Density-matrix conditions for an 11-site piece of the triangular lattice in the attractive Hubbard model

The sites, with one orbital each, lie on a triangular grid:

 1   2   3   4
   5       6   7   8   9
                10  11

The 16 nearest-neighbour bonds are 1–2–3–4, 6–7–8–9, 10–11, 1–5, 2–5, 3–6, 4–6, 4–7, 7–10, 8–10, 8–11 and 9–11. The Hamiltonian is H = −t Σ hᵢⱼ + U Σ nᵢ↑nᵢ↓, where hᵢⱼ = Σσ (c†ᵢσ cⱼσ + h.c.) hops along a bond. Here t = 1 and U = −6, so energies are in units of t.

We bound E₀, the lowest energy of this finite lattice model with nine electrons and any spin, by minimizing ⟨H⟩ under conditions that every two-electron density matrix obeys. The dual solutions are verified in interval arithmetic.

Bounds are rounded outwards (lower ones down, upper ones up). Gaps, gains and their percentages come from the printed numbers.

The one-electron levels are −3.195, −2.461, −1.937, −0.522, 0.206, 0.746, 1 (twice), 1.476, 1.581 and 2.106, so nine free electrons leave an open shell, with one in the orbital at 0.206. The best determinant found gives E₀ ≤ −30.041 and a Lanczos vector of spin 1/2 over 152,460 determinants gives E₀ ≤ −32.005, a correlation energy of 1.964.

Averaged over spin rotations and the four permutations of the sites that preserve H, the one- and two-electron density matrices have 2023 distinct entries, which fix ⟨H⟩ and are tied by ⟨Σnᵢ⟩ = 9 and ⟨c†c(Σnᵢ − 9)⟩ = 0. Condition D asks for ⟨A†A⟩ ≥ 0 for every combination A of products cc, which gives blocks of 66 singlet and 55 triplet pairs. Alone, it lets all 36 electron pairs take the ground state of two electrons with the one-body terms divided by 8. That energy is at least −6.0364 for a singlet and −0.7071 for a triplet, so E₀ ≥ 36×(−6.0364) = −217.3104. This puts 2.83 electrons in one orbital.

Q does the same for c†c†, and G for c†c less a constant, with 121 charge and 121 spin operators. T1 and T2 ask for ⟨A†A + AA†⟩ ≥ 0 with A made of ccc or of c†cc, in which three-electron terms cancel. Here their terms lie on at most two sites or on one of the 21 connected triples. Symmetry splits the blocks further.

conditions | largest block | seconds | E₀ ≥ | gap/correlation energy
DQ | 47 | 3.9 | −217.124 | 9426%
DG | 83 | 7.1 | −34.229 | 113%
DQG | 83 | 9.0 | −34.017 | 102%
DQG + T1 | 103 | 12 | −33.886 | 96%
DQG + T2 terms within a bond | 83 | 11 | −33.979 | 101%
DQG + T2 terms on any two sites | 231 | 16 | −33.618 | 82%
DQG + T1 + T2 | 318 | 29 | −33.508 | 77%
DQG at Sᶻ = ½, without the spin average | 165 | 120 | −32.971 | 49%

The optima found violate the missing conditions by these lowest eigenvalues, for A with a unit vector of coefficients over distinct products of spin orbitals.

optimum | Q (singlet, triplet) | G (charge, spin) | T1 (spin ½, 3/2) | T2 (spin ½, 3/2)
D | −1.6, −1.6 | −9.0, −9.9 | −2.3, −2.2 | −9.9, −9.9
DQ | imposed | −3.5, −3.6 | −0.39, −0.29 | −3.5, −3.5
DG | −0.093, −0.0040 | imposed | −0.087, −0.020 | −0.15, −0.087
DQG | imposed | imposed | −0.057, −0.027 | −0.077, −0.056
DQG + T1 | imposed | imposed | imposed | −0.068, −0.041

A most violated T2 operator at the DQG optimum has 1%, 59% and 40% of its weight on one, two and three sites. Of the 0.509 that T1 and T2 gain together, T1 alone brings 26% and T2 within bonds 7%. Taking one block out of DQG lowers its unrounded bound by 182.632 for G's spin block, 0.212 for Q's singlets, 0.070 for G's charge block, 0.062 for D's singlets and 0.001 for D's triplets, and by under 0.001 for Q's triplets. Some of the uncertified optimal moments compare with the symmetry-averaged trial state's as follows.

moment | DQ | DQG | all five | trial state
⟨n₁⟩ | 0.835 | 0.751 | 0.746 | 0.753
⟨n₂⟩ | 0.824 | 0.824 | 0.781 | 0.756
⟨n₃⟩ | 0.809 | 1.081 | 1.108 | 1.234
⟨n₄⟩ | 0.814 | 0.635 | 0.643 | 0.572
⟨n₇⟩ | 0.826 | 1.023 | 0.998 | 0.959
⟨n₁↑n₁↓⟩ | 3.329 | 0.315 | 0.306 | 0.294
⟨n₂↑n₂↓⟩ | 3.280 | 0.338 | 0.308 | 0.265
⟨n₃↑n₃↓⟩ | 3.220 | 0.473 | 0.478 | 0.486
⟨n₄↑n₄↓⟩ | 3.241 | 0.244 | 0.242 | 0.169
⟨n₇↑n₇↓⟩ | 3.284 | 0.430 | 0.405 | 0.332
⟨h₁₂⟩ | 0.135 | 0.790 | 0.804 | 0.798
⟨h₁₅⟩ | 0.139 | 0.895 | 0.912 | 0.991
⟨h₂₃⟩ | 0.122 | 0.700 | 0.670 | 0.787
⟨h₃₄⟩ | 0.130 | 0.705 | 0.704 | 0.719
⟨h₄₆⟩ | 0.137 | 0.824 | 0.811 | 0.901
⟨S₁·S₂⟩ | −0.008 | −0.038 | −0.042 | −0.040
⟨S₁·S₅⟩ | −0.008 | −0.045 | −0.049 | −0.054
⟨S₂·S₃⟩ | −0.007 | −0.026 | −0.030 | −0.032
⟨S₃·S₄⟩ | −0.008 | −0.030 | −0.033 | −0.028
natural occupation 4 | 0.849 | 1.454 | 1.428 | 1.612
natural occupation 5 | 0.797 | 0.830 | 0.855 | 0.952
natural occupation 6 | 0.766 | 0.350 | 0.363 | 0.257

As U varies, the first three rungs give these lower bounds.

U | best determinant | trial spin | E₀ ≤ | DQ | DG | DQG | last gap/correlation energy
−4 | −24.145 | 1/2 | −25.738 | −145.504 | −27.089 | −26.892 | 72%
1 | −14.169 | 1/2 | −14.298 | −14.849 | −14.382 | −14.360 | 48%
2 | −12.354 | 1/2 | −12.865 | −14.268 | −13.156 | −13.095 | 45%
4 | −9.261 | 1/2 | −10.805 | −13.701 | −11.652 | −11.514 | 46%
8 | −6.406 | 1/2 | −8.703 | −13.260 | −10.447 | −10.128 | 62%
16 | −4.760 | 1/2 | −7.163 | −12.963 | −9.748 | −9.167 | 83%